Quantum Max Cut on a bipartite graph with 12 vertices and 16 edges

On 12 qubits, hᵢⱼ = (1 − SWAPᵢⱼ)/2 projects on a singlet. Bound the top eigenvalue λ of Σ hᵢⱼ over the 16 edges 1–2, 1–4, 2–3, 2–11, 3–4, 3–6, 4–5, 5–6, 6–7, 7–8, 7–12, 8–9, 9–10, 9–12, 10–11, 11–12.

Bounds are rounded outwards (lower ones down, upper ones up). Percentages come from the printed bounds, and the share of λ that the matching achieves is rounded down.

Any state's score bounds λ from below. A maximum cut, {1,3,5,7,9,11} | {2,4,6,8,10,12}, takes every edge, and scores 16/2 as a product state. Singlets on the matching 1–2, 3–6, 4–5, 7–12, 8–9, 10–11 leave 1/4 on the other edges, and score 6 + 10/4 = 8.5.

From above, a star of d edges has Σh ≤ (d+1)/2, so the positive parts of 2⟨h⟩ − 1 form a fractional matching. Its dual, yᵢ + yⱼ ≥ 1 with y = 1 on {2,4,6,7,9,11} (0 elsewhere), gives λ ≤ (16 + 6)/2 = 11.

Squares of Hermitian operators are nonnegative, and expand by h² = h and {hᵢⱼ, hᵢₖ} = (hᵢⱼ + hᵢₖ − hⱼₖ)/2. Images are under the 4 symmetries generated by (1 5)(2 6)(7 11)(8 10) and (1 8)(2 7)(3 12)(4 9)(5 10)(6 11).
  (5 − 3(h₁,₂ + h₂,₃) − h₂,₁₁)² = 25 − 15(h₁,₂ + h₂,₃) − 6h₂,₁₁ − 4.5h₁,₃ − 1.5(h₁,₁₁ + h₃,₁₁), weight 4, 4 images
  (7 − 4(h₁,₂ + h₂,₃) − 2h₂,₁₁)² = 49 − 28(h₁,₂ + h₂,₃) − 16h₂,₁₁ − 8h₁,₃ − 4(h₁,₁₁ + h₃,₁₁), weight 3, 4 images
  (2 − (h₁,₄ + h₃,₄ + h₄,₅))² = 4 − 2(h₁,₄ + h₃,₄ + h₄,₅) − 0.5(h₁,₃ + h₁,₅ + h₃,₅), weight 72, 2 images
The weighted sum is ≥ 0, with constant 4×4×25 + 4×3×49 + 2×72×4 = 1564. Dropping non-edges, each coefficient of −h should reach 144:
  1–2, 5–6, 7–8, 10–11: 4×15 + 3×28 = 144
  1–4, 4–5, 8–9, 9–10: 72×2 = 144
  2–3, 3–6, 7–12, 11–12: 4×15 + 3×28 = 144
  2–11, 6–7: 2×4×6 + 2×3×16 = 144
  3–4, 9–12: 72×2 = 144
So λ ≤ 1564/144 < 10.8612.

Diagonalization certifies 10.47979 ≤ λ ≤ 10.47980. Measured from the lower end, the stars are 5.0% off and these squares 3.6%. At level k of a hierarchy, a semidefinite program finds the best sum of squares of degree-k polynomials in Paulis or swaps:
  Pauli level 1 (22 moments): λ ≤ 16.0001, 53% off
  swap level 1 (427 moments, 0.2 s): λ ≤ 10.5553, 0.72% off
  Pauli level 2 (427 moments, 0.3 s): λ ≤ 10.5039, 0.23% off
  swap level 1 plus products of two edges (1420 moments, 3 s): λ ≤ 10.47989, <0.001% off

Uncertified ⟨h⟩ at swap level 1 (in brackets, the top eigenstate), for one edge of each symmetry class: 0.75 (0.76) on 1–2, 0.66 (0.65) on 1–4, 0.65 (0.63) on 2–3, 0.51 (0.48) on 2–11, 0.64 (0.66) on 3–4.

Total spin 6 scores 0. For each lower total spin S, the top eigenvalue, and its bound from swap level 1 with ⟨hS²⟩ = S(S+1)⟨h⟩ imposed:
  S = 5, irrep [11,1], dimension 12 − 1 = 11: x/2 ≈ 2.794, where x⁴ − 12x³ + 47x² − 66x + 20 = 0; bound 2.838
  S = 4, irrep [10,2], dimension 66 − 12 = 54: 5.334; bound 5.545
  S = 3, irrep [9,3], dimension 220 − 66 = 154: 7.357; bound 7.702
  S = 2, irrep [8,4], dimension 495 − 220 = 275: 8.955; bound 9.253
  S = 1, irrep [7,5], dimension 792 − 495 = 297: 9.949; bound 10.219
  S = 0, irrep [6,6], dimension 924 − 792 = 132: 10.480; bound 10.556
Only S = 0 has a bound reaching λ.

By the printed squares alone, the matching achieves 8.5/10.8612 ≥ 78.2% of λ.